The Hartree–Fock weight in NH₂CHCHCHCHCHNH, from energy moments

C₅H₈N₂ is the planar all-trans zigzag NH₂–CH–CH–CH–CH–CH–NH, numbered 1 to 7 in that order. Its chain bonds lie in the yz plane at ±30° to +y, with the even atoms towards +z, and all its angles are 120°, with the zigzag continued by the H on N7. It has N1–C2 = 1.37, C2–C3 = 1.37, C3–C4 = 1.44, C4–C5 = 1.37, C5–C6 = 1.45, C6–N7 = 1.28, N–H = 1.01 and C–H = 1.09 Å. Ĥ is the Coulomb Hamiltonian of 8 π electrons (44 more are frozen) in 7 orbitals: π₁² π₂² π₃² π₄² of Hartree–Fock (RHF) in cc-pVDZ, and the 3 virtual π combinations closest to the STO-3G space. Its rounded integrals define a finite-basis problem, not the continuum one. Energies are in mEh, with totals counted from E(RHF) = −302.859 Eh. The Fock levels are π₁ −515 (52% on N1), π₂ −459 (32% on C6), π₃ −382, π₄ −260 (27% on C5), π₅ 186 (25% on C4), π₆ 323 (27% on C6) and π₇ 421. Percentages are uncertified weights of orbitals on atoms and, below, of vectors in excitations i → a of the RHF determinant (only the largest are listed).

ψ is the lowest of 490 ¹A′ states (in Cs), with energy E₀. Bound w = |⟨Φ|ψ⟩|², for the RHF determinant Φ, from its Lanczos coefficients a_k (diagonal) and b_k, which encode its energy moments, and a sharp floor under the second level. Bounds are rounded outwards. Widths are taken from the printed bounds; other table entries, intermediate steps and diagnostics use unrounded values.

As exceptions, (V/D)², the share of the variance and the share of the slack come from the printed numbers.

The second ¹A′ level (20% π₄ → π₅), rounded down, is β = 215. A verified Cholesky factorization of Ĥ − β plus a rank-one term proves that only ψ lies below it (this step needs the whole matrix, and is not timed below). So w is Φ's whole weight below 215. These are the heaviest excitations in ψ, each with the norm V and mean energy D of its part of ĤΦ, and the first-order weight (V/D)² (all uncertified):
excitation | coupling V | energy D | (V/D)² | weight in ψ
π₄² → π₅² | 57 | 529 | 0.012 | 0.014
π₃ π₄ → π₅ π₆ | 62 | 883 | 0.0049 | 0.0085
π₂ π₄ → π₅ π₇ | 62 | 996 | 0.0039 | 0.0079
π₂ π₃ → π₅ π₇ | 60 | 1188 | 0.0026 | 0.0061
π₃² → π₅² | 52 | 761 | 0.0047 | 0.0046

Their V² make up 31% of the variance, b₁² = 236.54². With a₁ = 0, Cantelli's inequality gives w ≥ 215²/(215² + 236.54²) ≈ 0.452. Next, a₂ = 804.63, so the Ritz values are 402.315 ∓ √(402.315² + 236.54²) = −64.38 and 869.01. As E₀ is below the first, averaging (Ĥ − 869.01)² in Φ gives w ≤ (236.54² + 869.01²)/933.39² ≈ 0.932 (Gauss). For the other side, the pivots of the Lanczos matrix minus β start from d₁ = −215, with d₂ = 804.63 − 215 + 236.54²/215 = 849.9. Closing the chain with a* = β + b₂²/d₂ = 215 + 364.89²/849.9 = 371.7 makes β an eigenvalue, with the levels −91.8, 215 and 1053.1 (Gauss–Radau) and the lowest eigenvector (1, −0.3883, 0.3057). No spectrum with these moments has less weight below β (Chebyshev–Markov–Stieltjes), so w ≥ 1/(1 + 0.3883² + 0.3057²) ≈ 0.803.

Repeating this for 9 steps (1 ms to find a_k and b_k), the lowest levels also enclose E₀ (Lehmann, Ritz). The last column uses the uncertified w = 0.8966:
k | a_k | b_k | d_k | a* | E₀ ≥ | E₀ ≤ | w ≥ | w ≤ | width/(1 − w)
1 | 0 | 237 | −215 | −45 | −260.3 | 0 | 0.452 | 1 | 5.3
2 | 805 | 365 | 850 | 372 | −91.9 | −64.3 | 0.803 | 0.932 | 1.2
3 | 1317 | 587 | 945 | 580 | −76.9 | −71.6 | 0.877 | 0.911 | 0.33
4 | 1490 | 784 | 910 | 891 | −74.8 | −73.2 | 0.891 | 0.904 | 0.13
5 | 1625 | 846 | 735 | 1190 | −74.35 | −73.83 | 0.8950 | 0.9000 | 0.048
6 | 2059 | 931 | 869 | 1212 | −74.24 | −74.05 | 0.8961 | 0.8981 | 0.019
7 | 1902 | 858 | 690 | 1282 | −74.204 | −74.148 | 0.89642 | 0.89715 | 0.0071
8 | 2178 | 1038 | 895 | 1418 | −74.195 | −74.175 | 0.89654 | 0.89683 | 0.0028
9 | 2243 | 947 | 825 | 1303 | −74.1910 | −74.1848 | 0.896590 | 0.896690 | 0.00097

At k = 3, 58% of the slack is in the lower bound, whose spectrum puts 0.056 at 215. The true second level has 1.1×10⁻⁵, and the heaviest excited levels have 0.016 at 225 (64% π₄ → π₅), 0.0088 at 446 (34% π₄² → π₅²) and 0.0087 at 734 (12% π₁ π₄ → π₅ π₆), uncertified. Lowering β to 70 or −16 would leave w ≥ 0.811 or 0.541. Knowing E₀ = −74.19 would give Eckart's w ≥ 215/289.19 ≈ 0.743, and Gordon's w ≤ 1/(1 + (74.19/236.54)²) ≈ 0.911, and then [0.881, 0.902] at k = 2, [0.8942, 0.8983] at k = 3 and [0.8960, 0.8972] at k = 4.

Varying C4–C5, with new orbitals each time:
C4–C5 | b₁ | a₂ | b₂ | β | w ≥ (Cantelli) | w at k = 2 | w later | heaviest excitation
1.20 Å | 238 | 847 | 363 | 252 | 0.528 | [0.836, 0.936] | [0.9094, 0.9123] at k = 5 | 0.67% π₄² → π₅²
1.37 Å | 237 | 805 | 365 | 215 | 0.452 | [0.803, 0.932] | [0.8950, 0.9000] at k = 5 | 1.4% π₄² → π₅²
1.50 Å | 235 | 783 | 374 | 185 | 0.381 | [0.768, 0.929] | [0.8814, 0.8848] at k = 6 | 2.3% π₄² → π₅²
1.60 Å | 234 | 773 | 382 | 163 | 0.326 | [0.737, 0.928] | [0.8686, 0.8707] at k = 7 | 3.2% π₄² → π₅²

So w falls at each step from 1.20 Å to 1.60 Å.